Casimir bounds for a Heisenberg magnet in a field on an infinite diamond chain

Site i has spin sᵢ and spin vector Sᵢ (ħ = 1). H is the sum of h over all shifts of the site numbers by multiples of 3. Enclose the ground-state energy per cell, e₀, for
  (a) h = S₁·S₂ + S₁·S₃ + S₂·S₃ + S₂·S₄ + S₃·S₄ − 6(S₁ᶻ + S₂ᶻ + S₃ᶻ), with all spins 3/2
  (b) h = S₁·S₂ + S₁·S₃ + S₂·S₃ + 2S₂·S₄ + 2S₃·S₄ − 3(S₁ᶻ + S₂ᶻ + S₃ᶻ), with all spins 1/2

Bounds are rounded outwards (lower ones down, upper ones up). Percentages come from the rounded numbers as printed.

(a) Giving each term its own lowest eigenvalue, e₀ ≥ −183/4. Larger blocks can do better, and the addition of angular momenta solves some of them. Translates of a term count as the same term.

Two groups of sites whose spins add up to p and q have, at total spin S, a scalar product of at least [S(S+1) − p(p+1) − q(q+1)]/2. When a block's field μ equals one of its allowed values of S, S(S+1)/2 − μS is least there. Allowing single bonds to take shares of the field, write h as the sum of the left sides in
  S₄·S₂ − (S₂ + S₄)ᶻ ≥ (2 − 2·(15/4))/2 − 1 = −15/4
  S₄·S₃ − (S₃ + S₄)ᶻ ≥ −15/4
  S₁·S₂ − 2(S₁ + S₂)ᶻ ≥ (6 − 2·(15/4))/2 − 4 = −19/4
  S₁·S₃ − 2(S₁ + S₃)ᶻ ≥ −19/4
  S₂·S₃ − 3(S₂ + S₃)ᶻ ≥ (12 − 2·(15/4))/2 − 9 = −27/4
The shared terms add up: −1 − 1 − 1·2 − 1·2 = −6 for S₁ᶻ; −1 − 1·2 − 1·3 = −6 for S₂ᶻ, S₃ᶻ. So e₀ ≥ −95/4 = −23.75.

If the spins of two groups of sites add up to p ≥ q, the scalar product of their spin vectors is at least −q(p + 1). Allowing stars (a site with some of its neighbours), write h as the sum of the left sides in
  (9/10)[S₄·S₂ − 2(S₂ + S₄)ᶻ] ≥ (9/10)[(6 − 2·(15/4))/2 − 4] = −171/40
  (1/10)[S₄·S₃ − 2(S₃ + S₄)ᶻ] ≥ (1/10)[(6 − 2·(15/4))/2 − 4] = −19/40
  (1/10)[S₁·S₂ − 2(S₁ + S₂)ᶻ] ≥ −19/40
  (9/10)[S₁·S₃ − 2(S₁ + S₃)ᶻ] ≥ −171/40
  S₂·S₃ − 2(S₂ + S₃)ᶻ ≥ −19/4
  (4/5)[S₄·(S₃ + S₅) − (5/2)(S₃ + S₄ + S₅)ᶻ] ≥ (4/5)[(35/4 − 15/4 − 12)/2 − 25/4] = −39/5
  (1/10)S₄·(S₂ + S₃ + S₅ + S₆) ≥ −(1/10)·(3/2)·7 = −21/20
Here 9/10 + 1/10 = 1 for S₂·S₄, S₁·S₃; −(9/10)·2 − (1/10)·2 − (1/10)·2 − (9/10)·2 − (4/5)·(5/2) = −6 for S₁ᶻ; −(9/10)·2 − (1/10)·2 − 1·2 − (4/5)·(5/2) = −6 for S₂ᶻ; 1/10 + 4/5 + 1/10 = 1 for S₃·S₄, S₁·S₂; −(1/10)·2 − (9/10)·2 − 1·2 − (4/5)·(5/2) = −6 for S₃ᶻ. So e₀ ≥ −231/10 = −23.1.

Over all pairs of a group with total spin S, Σ Sᵢ·Sⱼ = [S(S+1) − Σ sᵢ(sᵢ+1)]/2. Allowing fully connected groups, write h as the sum of the left sides in
  (1/2)[S₄·(S₂ + S₆) − (5/2)(S₂ + S₄ + S₆)ᶻ] ≥ (1/2)[(35/4 − 15/4 − 12)/2 − 25/4] = −39/8
  (1/2)[S₄·(S₃ + S₅) − (5/2)(S₃ + S₄ + S₅)ᶻ] ≥ −39/8
  (1/2)[S₁·S₂ + S₁·S₃ + S₂·S₃ − (7/2)(S₁ + S₂ + S₃)ᶻ] ≥ (1/2)[(63/4 − 3·(15/4))/2 − 49/4] = −5
  (1/2)[S₂·S₃ + S₂·S₄ + S₃·S₄ − (7/2)(S₂ + S₃ + S₄)ᶻ] ≥ −5
Here 1/2 + 1/2 = 1 for S₂·S₄, S₁·S₃, S₃·S₄, S₁·S₂, S₂·S₃; −(1/2)·(5/2) − (1/2)·(5/2) − (1/2)·(7/2) − (1/2)·(7/2) = −6 for S₁ᶻ, S₂ᶻ, S₃ᶻ. So e₀ ≥ −79/4 = −19.75. Allowing bipartite blocks (two groups with every bond between them) gains nothing.

For an upper bound, take coherent spins in a plane that contains the field, with sites 1 to 3 at 300°, 30°, 30° from the field in every cell. Each bond gives its coupling times sᵢsⱼ times a cosine, and each site its field term with sᵢ times a cosine. Leaving out any zeros, ⟨h⟩ = 9/4 − 9·(1/2) − 9·(√3/2) − 9·(√3/2) = −9/4 − 9√3 ≤ −17.8384.

Hence −19.75 ≤ e₀ ≤ −17.8384, a gap of 11% of the trial energy's depth below the spectrum's mean (at 0). A ring of 6 sites gives −18.750 (uncertified).

(b) Term by term, e₀ ≥ −39/4.

Allowing single bonds to take shares of the field, write h as the sum of the left sides in
  −S₃ᶻ ≥ −1/2
  2[S₄·S₂ − (S₂ + S₄)ᶻ] ≥ 2[(2 − 2·(3/4))/2 − 1] = −3/2
  2S₄·S₃ ≥ −2·(1/2)·(3/2) = −3/2
  S₁·S₂ ≥ −(1/2)·(3/2) = −3/4
  S₁·S₃ − (S₁ + S₃)ᶻ ≥ (2 − 2·(3/4))/2 − 1 = −3/4
  S₂·S₃ − (S₂ + S₃)ᶻ ≥ −3/4
Here −1 − 1 − 1 = −3 for S₃ᶻ; −2 − 1 = −3 for S₁ᶻ, S₂ᶻ. So e₀ ≥ −23/4 = −5.75.

Allowing stars, write h as the sum of the left sides in
  (2/3)[S₄·S₂ − (S₂ + S₄)ᶻ] ≥ (2/3)[(2 − 2·(3/4))/2 − 1] = −1/2
  S₄·S₃ − (S₃ + S₄)ᶻ ≥ −3/4
  (1/3)[S₁·S₂ − (S₁ + S₂)ᶻ] ≥ (1/3)[(2 − 2·(3/4))/2 − 1] = −1/4
  S₂·S₃ − (S₂ + S₃)ᶻ ≥ −3/4
  (1/3)[S₄·(S₂ + S₃) − (3/2)(S₂ + S₃ + S₄)ᶻ] ≥ (1/3)[(15/4 − 3/4 − 2)/2 − 9/4] = −7/12
  (1/3)[S₄·(S₂ + S₆) − (3/2)(S₂ + S₄ + S₆)ᶻ] ≥ −7/12
  (2/3)S₄·(S₂ + S₃ + S₅ + S₆) ≥ −(2/3)·(1/2)·3 = −1
Here 2/3 + 1/3 + 1/3 + 2/3 = 2 for S₂·S₄; −2/3 − 1 − 1/3 − (1/3)·(3/2) − (1/3)·(3/2) = −3 for S₁ᶻ; −2/3 − 1/3 − 1 − (1/3)·(3/2) − (1/3)·(3/2) = −3 for S₂ᶻ; 1 + 1/3 + 2/3 = 2 for S₃·S₄; −1 − 1 − (1/3)·(3/2) − (1/3)·(3/2) = −3 for S₃ᶻ; 1/3 + 2/3 = 1 for S₁·S₂, S₁·S₃. So e₀ ≥ −53/12 ≥ −4.4167.

Allowing fully connected groups, write h as the sum of the left sides in
  S₄·(S₂ + S₃) − (3/2)(S₂ + S₃ + S₄)ᶻ ≥ (15/4 − 3/4 − 2)/2 − 9/4 = −7/4
  (1/2)S₄·(S₂ + S₃ + S₅ + S₆) ≥ −(1/2)·(1/2)·3 = −3/4
  (1/2)[S₁·S₂ + S₁·S₃ + S₂·S₃ − (3/2)(S₁ + S₂ + S₃)ᶻ] ≥ (1/2)[(15/4 − 3·(3/4))/2 − 9/4] = −3/4
  (1/2)[S₂·S₃ + S₂·S₄ + S₃·S₄ − (3/2)(S₂ + S₃ + S₄)ᶻ] ≥ −3/4
Here 1 + 1/2 + 1/2 = 2 for S₂·S₄, S₃·S₄; −1·(3/2) − (1/2)·(3/2) − (1/2)·(3/2) = −3 for S₁ᶻ, S₂ᶻ, S₃ᶻ; 1/2 + 1/2 = 1 for S₁·S₂, S₁·S₃, S₂·S₃. So e₀ ≥ −4.

Allowing bipartite blocks, write h as the sum of the left sides in
  (3/32)[S₄·(S₂ + S₃ + S₅) − 2(S₂ + S₃ + S₄ + S₅)ᶻ] ≥ (3/32)[(6 − 3/4 − 15/4)/2 − 4] = −39/128
  (3/32)[S₄·(S₂ + S₃ + S₆) − 2(S₂ + S₃ + S₄ + S₆)ᶻ] ≥ −39/128
  (3/32)[S₄·(S₂ + S₅ + S₆) − 2(S₂ + S₄ + S₅ + S₆)ᶻ] ≥ −39/128
  (3/32)[S₄·(S₃ + S₅ + S₆) − 2(S₃ + S₄ + S₅ + S₆)ᶻ] ≥ −39/128
  (11/32)S₄·(S₂ + S₃ + S₅ + S₆) ≥ −(11/32)·(1/2)·3 = −33/64
  S₂·S₃ + S₂·S₄ + S₃·S₄ − (3/2)(S₂ + S₃ + S₄)ᶻ ≥ (15/4 − 3·(3/4))/2 − 9/4 = −3/2
  (3/8)[(S₁ + S₄)·(S₂ + S₃) − (S₁ + S₂ + S₃ + S₄)ᶻ] ≥ (3/8)[(2 − 2·2)/2 − 1] = −3/4
Here 3/32 + 3/32 + 3/32 + 11/32 + 1 + 3/8 = 2 for S₂·S₄, S₃·S₄; 3/32 + 3/32 + 3/32 + 11/32 + 3/8 = 1 for S₁·S₂, S₁·S₃; −(3/32)·2 − (3/32)·2 − (3/32)·2 − (3/32)·2 − 1·(3/2) − (3/8)·2 = −3 for S₁ᶻ; −(3/32)·4 − (3/32)·2 − (3/32)·4 − (3/32)·2 − 1·(3/2) − 3/8 = −3 for S₂ᶻ; −(3/32)·2 − (3/32)·4 − (3/32)·2 − (3/32)·4 − 1·(3/2) − 3/8 = −3 for S₃ᶻ. So e₀ ≥ −255/64 ≥ −3.9844.

For an upper bound, take the state, repeated every three sites, with
  S₂ + S₃ (spin 1) and S₄ coupled to spin 1/2 up, with scalar product −1 and ⟨S₂ᶻ⟩ = ⟨S₃ᶻ⟩ = 1/3, ⟨S₄ᶻ⟩ = −1/6
In a group of sites at its largest spin p, Sᵢ acts as sᵢ/p times the group's spin, and an inner bond gives sᵢsⱼ. The moments follow from a rule: if spins p and q are coupled to total spin S with Sᶻ = S, the first has the mean z component [S(S+1) + p(p+1) − q(q+1)]/(2S + 2). A bond between separate factors of the state gives ⟨Sᵢᶻ⟩⟨Sⱼᶻ⟩. This gives ⟨h⟩ = (−1/6)·(1/3) + (−1/6)·(1/3) + 1/4 + 2·(−1/2) + 2·(−1/2) − 3·(1/2) = −121/36 ≤ −3.3611.

Hence −3.9844 ≤ e₀ ≤ −3.3611, a gap of 19% of the trial energy's depth below the spectrum's mean (at 0). A ring of 12 sites gives −3.559.